Certified correlations of the spin-1 Heisenberg ladder with unequal legs

Each cell n ∈ ℤ has spins aₙ and bₙ of length 1 (ħ = 1), and

H = Σₙ [aₙ·aₙ₊₁ + 0.5 bₙ·bₙ₊₁ + 0.25 aₙ·bₙ].

Bound the mean of O = bₙ·aₙ₊₁, averaged over n, in every ground state, and then other correlations.

Bounds are rounded outwards (lower ones down, upper ones up). Widths come from the printed bounds.

The spectrum of O runs from −2 to 1. A matrix-product state of bond dimension χ = 48 has energy at most U = −2.2486 per cell. A ground state of H is a trial state for H + tΣₙO, so if that operator's energy is at least L(t), then t⟨O⟩ ≥ L(t) − U.

For t = 0.25, that operator is the sum of the translates of

K = 0.5 a₂·a₃ + 0.5 a₃·a₄ + 0.25 b₁·b₂ + 0.25 b₂·b₃ + 0.11 a₂·b₂ + 0.14 a₃·b₃ + 0.03 b₁·a₂ + 0.16 b₂·a₃ + 0.06 b₃·a₄.

The lowest sectors of K begin at −2.255 for total spin 0, −2.267 for 1 and −2.268 for 2. So ⟨O⟩ ≥ (−2.268 + 2.2486)/0.25 ≥ −0.078.

Averaged over translations, any state's density matrix on the consecutive sites a₁, b₁, a₂, b₂, a₃, b₃, a₄ (written a₁…a₄) has equal marginals on its first and last five spins. Minimizing the energy over all such matrices, at round values of t picked with hindsight from the optimization below, gives:

t | L(t) | ⟨O⟩
−10 | −12.201 | ≤ 0.996
−5 | −7.212 | ≤ 0.993
−2 | −4.237 | ≤ 0.995
0.1 | −2.3011 | ≥ −0.525
0.2 | −2.2603 | ≥ −0.059
0.5 | −2.402 | ≥ −0.307

With t optimized for each side, and shown rounded, the interval closes as follows. Each row rests on separate certificates, which are not printed. At infinite t, H drops out, which leaves a bound on O alone, such as an end of its spectrum. Widths are fractions of the operator's spectral range.

best cluster tried of each length, by L(0) | L(0) | best t (lower, upper) | ⟨O⟩ | width | time
a₁…b₂ | −3.059 | 1.074, −∞ | −1.304 to 1 | 77% | 0.4 s
a₁…a₃ | −2.583 | 0.4875, −∞ | −0.697 to 1 | 57% | 0.2 s
b₁…a₄ | −2.372 | 0.254, −3.3 | −0.068 to 0.992 | 35% | 0.4 s
a₁…a₄ | −2.366 | 0.251, −3.22 | −0.026 to 0.992 | 34% | 1 s

Without any U, a₁…a₄ allows −2 to 1; with U = −1.74999 (χ = 1), −1.251 to 1; with U = −2.055 (χ = 2), −0.649 to 1; with U = −2.201 (χ = 4), −0.204 to 1; with U = −2.225 (χ = 8), −0.117 to 0.998.

The same method bounds other means. The last two columns, from the density matrix that gives L(0) and from the trial state, are uncertified.

operator | spectral range | proved on a₁…a₄ | width | at L(0) | trial state
aₙ·aₙ₊₁ | 3 | −1.501 to −1.272 | 7.6% | −1.440 | −1.351
bₙ·bₙ₊₁ | 3 | −1.501 to −1.204 | 9.9% | −1.440 | −1.344
aₙ·bₙ | 3 | −1.342 to 0.006 | 45% | −0.819 | −0.904
(aₙ·bₙ)² | 3 | 1.272 to 2.467 | 40% | 1.841 | 1.911
bₙ·aₙ₊₁ | 3 | −0.026 to 0.992 | 34% | 0.715 | 0.771
(bₙ·aₙ₊₁)² | 3 | 1 to 1.419 | 14% | 1.043 | 1.026
aₙ·bₙ₊₁ | 3 | −0.026 to 1 | 34% | 0.715 | 0.770
bₙ·aₙ₊₂ | 3 | −1.222 to 0.057 | 43% | −0.724 | −0.706
aₙ·aₙ₊₂ | 3 | 0.554 to 1 | 15% | 0.994 | 0.800

These averages over n have consequences. The spins aₙ and aₙ₊₁ are entangled for at least some n, as −1.272 < −1, the limit for separable states. The spins bₙ and bₙ₊₁ are entangled for at least some n, as −1.204 < −1. The signs of ⟨aₙ·bₙ⟩, ⟨bₙ·aₙ₊₁⟩, ⟨aₙ·bₙ₊₁⟩ and ⟨bₙ·aₙ₊₂⟩ stay open.